Weighted clusters for the spin-1/2 Heisenberg model on the J₁–J₂ diamond lattice, J = (−1, 0.5)

Spins 1/2 sit on the infinite J₁–J₂ diamond lattice. Its 3D cell has two sites (A1, A2), and A2(1,0,0) is A2 shifted by (1,0,0) cells. Each cell's 16 bonds form two symmetry classes:
class 1, J₁ = −1: A1–A2, A1–A2(1,0,0), A1–A2(0,1,0), A1–A2(0,0,−1) (first neighbours, making a connected net)
class 2, J₂ = 0.5: A1–A1(1,0,0), A1–A1(0,1,0), A1–A1(0,0,1), A1–A1(1,−1,0), A1–A1(1,0,1), A1–A1(0,1,1), A2–A2(1,0,0), A2–A2(0,1,0), A2–A2(0,0,1), A2–A2(1,−1,0), A2–A2(1,0,1), A2–A2(0,1,1) (second neighbours, making separate nets)
H = Σ J Sᵢ·Sⱼ counts each bond once, with ħ = 1. Bound the ground-state energy per site, e.

Bounds are rounded outwards (lower ones down, upper ones up), and a tiny safety margin can shift even round values. Unless stated otherwise, gaps and percentages come from the printed numbers.

Let c₁, c₂ be the means of ⟨S·S⟩ over each class. Then e = −2c₁ + 3c₂. Adding angular momenta shows −c₁ ≥ −1/4 on a bond and 3c₂ ≥ −3/4 on a triangle (A1, A1(1,0,0), A1(1,0,1)). Multiplying by 2 and 1 and summing gives e ≥ −1.2500.

Any state bounds e from above. These repeat a unit along the given cell vectors, perhaps with commuting or disjoint gates on top, so that interval arithmetic can evaluate them on the infinite lattice.
optimized unit | repeated by | e ≤
six unentangled spins | (1,0,0) (1,−1,1) (0,1,2) | −0.3125 + 10⁻⁶
six spins with 48 commuting gates exp(−iθSᶻSᶻ), one a bond, in local axes | (1,0,0) (1,−1,1) (0,1,2) | −0.3900
one 16-site cluster | (2,−1,0) (1,0,2) (0,2,0) | −0.3727
one 16-site cluster joined by four 4-site gates | (2,−1,0) (1,0,2) (0,2,0) | −0.3839

For Anderson's cluster bound, spread one cell's total couplings, −4 for c₁ and 6 for c₂, over the matching terms in a cluster, to make an operator W. Averaged over its symmetry copies, ⟨W⟩ = 2e in the ground state, so e ≥ λ/2 for its lowest eigenvalue λ. The weights can be tuned, and other terms added with weights that cancel over equivalent places, since neither changes that average. These are six of 50 clusters tried with tuned weights, each the best trade-off of bound and simplicity in its size range, except III, picked as a weaker contrast:
I, A1 with four of its 16 neighbours: A1, A2, A2(1,0,0), A2(0,1,0), A2(0,0,−1)
II, a tetrahedron with four of its 34 neighbours: A1, A2, A1(0,−1,0), A1(0,0,1), A1(−1,0,0), A1(1,−1,0), A1(1,0,1), A1(1,−1,1)
III, a class-2 tetrahedron with six of its 34 neighbours: A1, A1(1,0,0), A1(0,1,0), A1(0,0,−1), A2(1,0,0), A2(0,1,0), A2(0,0,−1), A2(1,1,0), A2(1,0,−1), A2(0,1,−1)
IV, a tetrahedron with seven of its 34 neighbours: A1, A2, A1(0,−1,0), A1(0,0,1), A1(−1,0,0), A1(1,−1,0), A1(1,0,1), A1(1,−1,1), A1(0,1,1), A1(0,−1,1), A1(0,−1,−1)
V, A1 with twelve of its 16 neighbours: A1, A2(1,0,0), A2(0,1,0), A2(0,0,−1), A1(1,0,0), A1(0,1,0), A1(0,0,−1), A1(1,−1,0), A1(−1,1,0), A1(1,0,1), A1(−1,0,−1), A1(0,1,1), A1(0,−1,−1)
VI, A1 with 13 of its 16 neighbours: A1, A2, A2(1,0,0), A2(0,1,0), A2(0,0,−1), A1(1,0,0), A1(0,1,0), A1(0,0,−1), A1(1,−1,0), A1(−1,1,0), A1(1,0,1), A1(−1,0,−1), A1(0,1,1), A1(0,−1,−1)

The table has certified lower bounds on e, with the number of free weights in brackets. The gap is from a row's best bound to the best trial state's energy, relative to that energy's magnitude, 0.3900.
cluster | sites | bonds by class | equal weights | tuned weights | added pair terms | added four-site terms | gap | seconds
I | 5 | 4+6 | −0.7501 | none free | none free | none free | 92% | <0.1
II | 8 | 4+15 | −0.7656 | −0.6691 (4) | none free | −0.6474 (12) | 66% | 0.2
III | 10 | 12+18 | −0.7941 | −0.7938 (1) | none free | −0.7543 (3) | 93% | 0.4
IV | 11 | 4+24 | −0.8175 | −0.6079 (6) | −0.6075 (10) | −0.5888 (73) | 51% | 5
V | 13 | 12+27 | −0.7187 | −0.5734 (8) | −0.5713 (10) | −0.5628 (125) | 44% | 45
VI | 14 | 13+30 | −0.7082 | −0.5728 (10) | −0.5695 (14) | not run | 46% | 5
On V, tuned weights close 44% of the gap from −0.7187, added pair terms 0.64% and added four-site terms 2.6%. The 8 sites of II beat the 10 of III by 0.1069.

Number the sites of VI from 1 to 14. Each row's terms share its weight evenly.
for | terms | equal weight | mean in a ground state of that W | tuned weight
c₁ | 1–2 | −4/13 | 0.111 | −0.057
c₁ | 1–3, 1–4, 1–5 | −12/13 | −0.018 | −1.391
c₁ | 3–6, 4–7, 5–8 | −12/13 | 0.090 | −0.837
c₁ | 3–9, 3–11, 4–10, 4–13, 5–12, 5–14 | −24/13 | 0.097 | −1.715
c₂ | 1–6, 1–7, 1–8 | 0.6 | −0.200 | 1.277
c₂ | 1–9, 1–10, 1–11, 1–12, 1–13, 1–14 | 1.2 | −0.035 | 2.166
c₂ | 2–3, 2–4, 2–5 | 0.6 | −0.209 | 0.153
c₂ | 3–4, 3–5, 4–5 | 0.6 | −0.217 | 0.201
c₂ | 6–7, 6–8, 7–8 | 0.6 | −0.214 | 0.354
c₂ | 6–9, 6–11, 7–10, 7–13, 8–12, 8–14 | 1.2 | −0.138 | 1.173
c₂ | 9–11, 10–13, 12–14 | 0.6 | −0.118 | 0.572
c₂ | 9–14, 10–12, 11–13 | 0.6 | −0.587 | 0.104
Equal weights let c₂ be −0.587 on 9–14 but −0.035 on the equivalent 1–9. Tuning gives these two terms the weights 0.035 and 0.36, and both means become −0.144 in a mixture of the tuned W's lowest states. For total Sᶻ = 0, 1, 2, 3, 4, W's lowest levels are −1.1455, −1.1455, −1.1327, −1.0996, −1.0392, and no other sector goes below the least of them. With these rounded weights, interval Cholesky factorization proves W ≥ −1.1456, so e ≥ −0.5728.

That optimum still tells apart operators that the lattice makes equivalent. Added terms equalize the sets (a), (b) and (c) in turn.
set | added terms | mean just before its turn | weight
(a) | S·S on 6–10, 6–12, 7–9, 7–14, 8–11, 8–13 | 0.033 | −0.103
(a) | S·S on 9–12, 9–13, 10–11, 10–14, 11–14, 12–13 | 0.091 | 0.103
(b) | S·S on 2–9, 2–10, 2–11, 2–12, 2–13, 2–14 | −0.085 | 0.069
(b) | S·S on 3–7, 3–8, 4–6, 4–8, 5–6, 5–7 | −0.081 | 0.077
(b) | S·S on 3–13, 3–14, 4–11, 4–12, 5–9, 5–10 | −0.160 | −0.146
(c) | S·S on 2–6, 2–7, 2–8 | −0.030 | 0.072
(c) | S·S on 3–10, 3–12, 4–9, 4–14, 5–11, 5–13 | −0.072 | −0.072
The twelve earlier weights are now 0.013, −1.462, −0.815, −1.736, 1.253, 2.147, 0.119, 0.193, 0.406, 1.18, 0.554, 0.148. With this rounding, W ≥ −1.1390, so e ≥ −0.5695, a gain of 0.0033. With unrounded weights, the three steps bring 19%, 56% and 25% of the gain.

The best lower bound is the table's entry for V with added four-site terms, whose certificate isn't printed. So −0.5628 ≤ e ≤ −0.3900, which is 0.0775 to 0.2503 below the unentangled state's −0.3125.
uncertified mean | optimum of cluster V | best trial state | difference × coefficient in e
c₁ | 0.0727 | 0.0739 | −0.0024
c₂ | −0.1391 | −0.0808 | 0.1749
The last column adds up to 0.1725, which differs from cluster V's gap of 0.1728 owing to rounding.

Retuning cluster V, without added terms, at other values of J₂ gives these bounds, beside its uncertified means:
J₂ | e ≥ | c₁ | c₂
−0.1 | −0.6501 | 0.25 | 0.25
0.1 | −0.3501 | 0.25 | 0.25
0.3 | −0.4079 | 0.09 | −0.13
0.7 | −0.7495 | 0.06 | −0.15
0.9 | −0.9309 | 0.05 | −0.15
1.3 | −1.3001 | 0.04 | −0.16
Used as a trial state at another J₂, the original ground state has energy e + (6c₂)(J₂ − 0.5), which can't be below that row's bound. Since e ≤ −0.3900, J₂ = 1.3 gives c₂ ≥ (−1.3001 + 0.3900)/4.8 ≥ −0.190 and J₂ = 0.1 gives c₂ ≤ (−0.3501 + 0.3900)/(−2.4) ≤ −0.016.